Landau levels with both Rashba and Dresselhaus coupling

An electron in the continuum plane has H = ½π² + 0.4(σ_xπ_y − σ_yπ_x) + 0.8(σ_xπ_x − σ_yπ_y) − 0.05σ_z, with π = p + 0.25(−y, x) for a field B = 0.5, Pauli matrices σ and ħ = m = e = 1. With n the Landau index, the parity (−1)ⁿσ_z is conserved. Enclose E, the lowest Landau level of parity −1.

Bounds, including intermediate ones, are rounded outwards (lower ones down, upper ones up). Relative gaps and percentages come from the printed numbers.

The state (n, σ_z) has energy ½(n + ½) − 0.05σ_z. The Rashba term joins (n, ↑) to (n + 1, ↓), with the squared element 2·0.5·0.4²(n + 1) = 0.16(n + 1). The Dresselhaus term joins (n, ↓) to (n + 1, ↑), with 0.64(n + 1). The sector is a chain with energies aᵢ and bonds bᵢ from i to i + 1:
i | n, spin | aᵢ | bᵢ²
0 | 0, ↓ | 0.3 | 0.64
1 | 1, ↑ | 0.7 | 0.32
2 | 2, ↓ | 1.3 | 1.92
3 | 3, ↑ | 1.7 | 0.64
4 | 4, ↓ | 2.3 | 3.2
5 | 5, ↑ | 2.7 | 0.96
6 | 6, ↓ | 3.3 | 4.48
7 | 7, ↑ | 3.7 | 1.28
8 | 8, ↓ | 4.3 | 5.76
9 | 9, ↑ | 4.7 | 1.6
10 | 10, ↓ | 5.3 | 7.04
11 | 11, ↑ | 5.7 | 1.92

Completing the square on the lowering operator leaves 0.25 − 0.05 − 0.32 = −0.12 for ↑ and 0.25 + 0.05 − 1.28 = −0.98 for ↓, so H ≥ −0.98.

Cutting the chain gives upper bounds. For lower bounds, Cauchy–Schwarz trades each bond b of the tail for shifts −w and −b²/w of its two sites. If the tail then stays above ε, there are at most as many levels below ε as negative pivots dᵢ = aᵢ − ε − bᵢ²/dᵢ₊₁.

Keep 5 sites, with w alternating between 1.3 and 0.4 from b₄ on. Site 5 becomes 2.7 − 0.4 − 3.2/1.3 ≥ −0.162, and site 6 becomes 3.3 − 1.3 − 0.96/0.4 ≥ −0.400. Every two sites these rise by 0.015 and 0.20. At ε = −0.516:
  d₄ = 2.816 − 1.3 ≈ 1.516
  d₃ = 2.216 − 0.64/1.516 ≈ 1.793836
  d₂ = 1.816 − 1.92/1.793836 ≈ 0.745668
  d₁ = 1.216 − 0.32/0.745668 ≈ 0.78685
  d₀ = 0.816 − 0.64/0.78685 ≈ 0.0026
With no negative pivots, E ≥ −0.516. The plain cut at ε = −0.495 has
  d₄ = 2.795
  d₃ = 2.195 − 0.64/2.795 ≈ 1.966
  d₂ = 1.795 − 1.92/1.966 ≈ 0.818
  d₁ = 1.195 − 0.32/0.818 ≈ 0.804
  d₀ = 0.795 − 0.64/0.804 ≈ −0.0010
With one negative pivot, E ≤ −0.495.

Keep 10 sites, with w alternating between 0.36 and 1.3 from b₉ on. Site 10 becomes 5.3 − 1.3 − 1.6/0.36 ≥ −0.4444445, and site 11 becomes 5.7 − 0.36 − 7.04/1.3 ≥ −0.0753847. Every two sites these rise by 0.11 and 0.015. At ε = −0.5101966:
  d₉ = 5.2101966 − 0.36 ≈ 4.8501966
  d₈ = 4.8101966 − 5.76/4.8501966 ≈ 3.622615874
  d₇ = 4.2101966 − 1.28/3.622615874 ≈ 3.8568607663
  d₆ = 3.8101966 − 4.48/3.8568607663 ≈ 2.6486301677
  d₅ = 3.2101966 − 0.96/2.6486301677 ≈ 2.8477450914
  d₄ = 2.8101966 − 3.2/2.8477450914 ≈ 1.6865005186
  d₃ = 2.2101966 − 0.64/1.6865005186 ≈ 1.8307125779
  d₂ = 1.8101966 − 1.92/1.8307125779 ≈ 0.7614246501
  d₁ = 1.2101966 − 0.32/0.7614246501 ≈ 0.7899317715
  d₀ = 0.8101966 − 0.64/0.7899317715 ≈ 0.000000045
With no negative pivots, E ≥ −0.5101966. The plain cut at ε = −0.5101935 has
  d₉ = 5.2101935
  d₈ = 4.8101935 − 5.76/5.2101935 ≈ 3.70466834
  d₇ = 4.2101935 − 1.28/3.70466834 ≈ 3.86468349
  d₆ = 3.8101935 − 4.48/3.86468349 ≈ 2.65097826
  d₅ = 3.2101935 − 0.96/2.65097826 ≈ 2.848063031
  d₄ = 2.8101935 − 3.2/2.848063031 ≈ 1.686622861
  d₃ = 2.2101935 − 0.64/1.686622861 ≈ 1.8307370045
  d₂ = 1.8101935 − 1.92/1.8307370045 ≈ 0.761435543
  d₁ = 1.2101935 − 0.32/0.761435543 ≈ 0.789934684
  d₀ = 0.8101935 − 0.64/0.789934684 ≈ −0.000000068
With one negative pivot, E ≤ −0.5101935.

In exact arithmetic, with gaps relative to the cyclotron energy 0.5:
sites | first w | lower | upper | relative gap | seconds
1 | 1.3 | −1.1 | 0.4 | 3.0 | 0.02
2 | 0.56 | −0.59 | −0.32 | 0.54 | 0.03
3 | 1.3 | −0.58 | −0.40 | 0.36 | 0.03
4 | 0.43 | −0.517 | −0.478 | 0.078 | 0.03
5 | 1.3 | −0.516 | −0.495 | 0.042 | 0.03
6 | 0.4 | −0.5106 | −0.5073 | 0.0066 | 0.03
8 | 0.37 | −0.51021 | −0.51007 | 2.8e-4 | 0.03
10 | 0.36 | −0.5101966 | −0.5101935 | 6.2e-6 | 0.03
12 | 0.35 | −0.510196466 | −0.510196418 | 9.6e-8 | 0.04

The eigenstate's weights on sites 0 to 9 are about 0.33079, 0.33927, 0.18726, 0.10728, 0.02414, 0.00952, 0.00130, 3.9e-4, 3.8e-5 and 9.3e-6 (uncertified). They give ⟨σ_z⟩ ≈ −0.087. Second-order perturbation theory from site 0 gives 0.3 − 0.64/0.4 ≈ −1.300, which is below the best lower bound by 158% of 0.5.

The first three levels of each parity:
parity | level | lower | upper
+1 | 1 | −0.46623 | −0.46622
+1 | 2 | 0.04951 | 0.04952
+1 | 3 | 0.38536 | 0.38537
−1 | 1 | −0.51020 | −0.51019
−1 | 2 | −0.07287 | −0.07286
−1 | 3 | 0.47311 | 0.47312
The ground level has parity −1, and the first gap lies between 0.04396 and 0.04398, against 0.1 without spin–orbit coupling.